Weighted cluster bounds for the spinless t–V model on the chain of edge-sharing hexagons at n = 1/2

Spinless fermions move on an infinite one-dimensional lattice with sites A, B, C and D in each cell. Each cell's bonds, with the far end's cell offset in brackets, are of two types:
  α (legs): A–B, C–D, B–A(1), D–C(1), with t = 1, V = 6
  β (rungs): A–C, with t = 0.5, V = 3
Coordination numbers are 3 for A and C, and 2 for B and D.

  H = Σ_bonds [−t T_ij + V q_i q_j],

with T_ij = c†_i c_j + h.c. and q_i = n_i − ½. There are n = 1/2 fermions per site, or 2 per cell, and e is the ground-state energy per site. How well do clusters of 2 to 14 sites bound e from below?

Bounds are rounded outwards (lower ones down, upper ones up). Unless stated otherwise, gaps and percentages come from the printed numbers.

Single bonds. First write H as a sum of two-site operators h.
  α, 4 per cell (1 = A, 2 = B): h = −T_12 + 6 q_1 q_2. With N = 0 to 2 fermions the lowest levels are 1.5, −2.5 and 1.5.
  β, 1 per cell (1 = A, 2 = C): h = −0.5 T_12 + 3 q_1 q_2. The levels are 0.75, −1.25 and 0.75.
The minima add, so e ≥ [4 × (−2.5) − 1.25]/4 = −2.8125.

Upper bounds come from trial states. Uncorrelated sites, filled at random, have energy 0. A Hartree–Fock state (densities that differ by up to 0.93 on equivalent sites) gives e ≤ −1.82164. A matrix-product state of bond dimension 16 gives e ≤ −1.82301. A gap is the distance from a lower bound to −1.82301, relative to the energy 1.82301 gained over the uncorrelated sites.

Anderson's clusters. Averaging a ground state over the lattice's symmetries keeps its energy and gives equivalent terms equal means. The equivalent sites are A ~ C and B ~ D. So if a cluster operator h has the same total coefficient, for each type of term, as one cell of H, then 4e = ⟨h⟩, which is at least the lowest level λ of h over all sectors of particle number. Particle–hole symmetry makes a chemical potential unnecessary. A cluster's means refer to the lowest state of h, or to a mixture if there are several. The table gives the lower bound on e when each total is shared equally, and when the shares are optimized. Sites are named by position, so B1 is site B of cell 1.
row | sites | shape | bonds | largest sector | equal weights | optimized | gap | seconds
(a) | A0 B0 C0 | path | 1α 1β | 3 | −2.51985 | −2.51985 | 38% | <0.1
(b) | A0 B0 C0 D0 | path | 2α 1β | 6 | −2.51985 | −2.51985 | 38% | <0.1
(c) | B0 A1 B1 C1 | star | 2α 1β | 6 | −1.92861 | −1.92861 | 5.8% | <0.1
(d) | A0 B0 C0 D0 A1 | path | 3α 1β | 10 | −2.06790 | −1.95611 | 7.3% | <0.1
(e) | A0 B0 A1 B1 C1 | tree | 3α 1β | 10 | −1.95155 | −1.87251 | 2.7% | <0.1
(f) | A0 B0 C0 D0 A1 C1 | 6-ring | 4α 2β | 20 | −1.95610 | −1.95610 | 7.3% | <0.1
(g) | A0 B0 A1 B1 C1 A2 | tree | 4α 1β | 20 | −1.95006 | −1.86036 | 2.0% | <0.1
(h) | A0 B0 C0 D0 A1 B1 C1 | 6-ring, one dangling site | 5α 2β | 35 | −1.92150 | −1.86703 | 2.4% | 0.1
(i) | A0 B0 D0 A1 B1 C1 D1 | tree | 5α 1β | 35 | −1.91376 | −1.86196 | 2.1% | <0.1
(j) | A0 B0 C0 D0 A1 B1 C1 D1 | 6-ring, two dangling sites | 6α 2β | 70 | −1.93530 | −1.86077 | 2.1% | <0.1
(k) | A0 B0 C0 D0 A1 B1 C1 D1 A2 | 6-ring, three dangling sites | 7α 2β | 126 | −1.89531 | −1.83579 | 0.70% | 0.2
(l) | B0 D0 A1 B1 C1 D1 A2 B2 C2 | 6-ring, three dangling sites | 7α 2β | 126 | −1.88371 | −1.83650 | 0.74% | 0.2
(m) | A0 B0 C0 D0 A1 B1 C1 D1 A2 C2 | two 6-rings | 8α 3β | 252 | −1.88775 | −1.83005 | 0.39% | 0.2
(n) | B0 D0 A1 B1 C1 D1 A2 B2 C2 D2 | 6-ring, four dangling sites | 8α 2β | 252 | −1.86602 | −1.83324 | 0.56% | 0.2
(o) | A0 B0 C0 D0 A1 B1 C1 D1 A2 B2 C2 D2 | two 6-rings, two dangling sites | 10α 3β | 924 | −1.86967 | −1.82662 | 0.20% | 1
(p) | A0 B0 C0 D0 A1 B1 C1 D1 A2 B2 C2 D2 A3 C3 | three 6-rings | 12α 4β | 3432 | −1.86362 | −1.82434 | 0.073% | 2
(q) | B0 D0 A1 B1 C1 D1 A2 B2 C2 D2 A3 B3 C3 D3 | two 6-rings, four dangling sites | 12α 3β | 3432 | −1.85189 | −1.82469 | 0.092% | 2
With equal weights (d), (e), (f), (g), (j), (m) and (o) each lose to some smaller cluster. Optimized, (k) with 9 sites beats every equal-weight row. At equal size, optimized (g) beats (f) and (i) beats (h) despite having fewer bonds.

Number the sites as listed, from 1. Row (d) has bonds α 12 25 34, β 13. Its optimized weights round to
  h = −1.46 T_12 − 2.17 T_25 − 0.37 T_34 − 0.5 T_13 + 16.05 q_1 q_2 + 6.61 q_2 q_5 + 1.34 q_3 q_4 + 3 q_1 q_3.
With 0, 1, 2, … fermions the lowest levels are about 6.75, −5.80, −7.824, −7.824, −5.80, 6.75. The proved minimum gives e ≥ −7.82445/4 ≥ −1.95612. A separate certificate, not shown, has less rounded coefficients, and its own minimum over all particle numbers gives −1.95611.

Row (e) has bonds α 12 23 34, β 35. Its optimized weights round to
  h = −1.45 T_12 − 0.55 T_23 − 2 T_34 − 0.5 T_35 − 0.64 q_1 q_2 + 22.75 q_2 q_3 + 1.89 q_3 q_4 + 3 q_3 q_5.
The levels are about 6.75, −7.490, −7.490, −7.490, −7.490, 6.75. The proved minimum gives e ≥ −7.49004/4 = −1.87251.

Row (g) has bonds α 12 23 34 46, β 35. Its optimized weights round to
  h = −1.51(T_12 + T_46)/2 − 2.49(T_23 + T_34)/2 − 0.5 T_35 − 0.16(q_1 q_2 + q_4 q_6)/2 + 24.16(q_2 q_3 + q_3 q_4)/2 + 3 q_3 q_5.
The levels are about 6.75, −7.24, −7.37, −7.441, −7.37, −7.24, 6.75. The proved minimum gives e ≥ −7.44142/4 ≥ −1.86036.

Row (k) has bonds α 12 25 34 47 56 69 78, β 13 57. In its certificate, h is the sum over rows of the coefficient times the average of the operators.
operators | equal share | mean at equal shares (uncertified) | optimized coefficient, rounded
T_ij on α bonds, total −4:
  T_12 | 1/7 | 0.44 | −0.27
  T_25 | 1/7 | 0.28 | −1.26
  T_34 | 1/7 | 0.49 | −0.08
  T_47 | 1/7 | 0.23 | −0.41
  T_56 | 1/7 | 0.25 | −0.74
  T_69 | 1/7 | 0.56 | −0.75
  T_78 | 1/7 | 0.49 | −0.49
T_ij on β bonds, total −0.5:
  T_13 | 1/2 | 0.13 | −0.07
  T_57 | 1/2 | 0.07 | −0.43
q_i q_j on α bonds, total 24:
  q_1 q_2 | 1/7 | −0.24 | 2.05
  q_2 q_5 | 1/7 | −0.22 | 5.43
  q_3 q_4 | 1/7 | −0.24 | 1.38
  q_4 q_7 | 1/7 | −0.20 | 3.02
  q_5 q_6 | 1/7 | −0.20 | 11.21
  q_6 q_9 | 1/7 | −0.24 | 0.41
  q_7 q_8 | 1/7 | −0.24 | 0.5
q_i q_j on β bonds, total 3:
  q_1 q_3 | 1/2 | −0.19 | −1.33
  q_5 q_7 | 1/2 | −0.19 | 4.33
The levels are about 6.75, −4.10, −6.37, −7.341, −7.343, −7.343, −7.341, −6.37, −4.10, 6.75. The proved minimum gives e ≥ −7.34315/4 ≥ −1.83579. Equal weights let ⟨T_69⟩ exceed ⟨T_47⟩ by 0.33, and the optimum brings both to about 0.30.

Reweighting (k) gains 0.05952, or 82% of its gap at equal weights. By the unrounded bounds of separate runs, reweighting only q_i q_j gives 72% of that gain and only T_ij gives 39%.

The gap 0.01278 of (k) splits among the terms of H by the difference of their uncertified means:
term | coefficient per site | mean in the bound | in the best trial state | part of the gap
T_ij on α bonds | −1 | 0.30230 | 0.25532 | 0.0470
T_ij on β bonds | −0.125 | 0.08351 | 0.07860 | 0.0006
q_i q_j on α bonds | 6 | −0.22857 | −0.23254 | −0.0238
q_i q_j on β bonds | 0.75 | −0.20219 | −0.21684 | −0.0110

Result: −1.82434 ≤ e ≤ −1.82301, a gap of 0.073%. The lower bound comes from row (p), by a separate certificate that is not shown.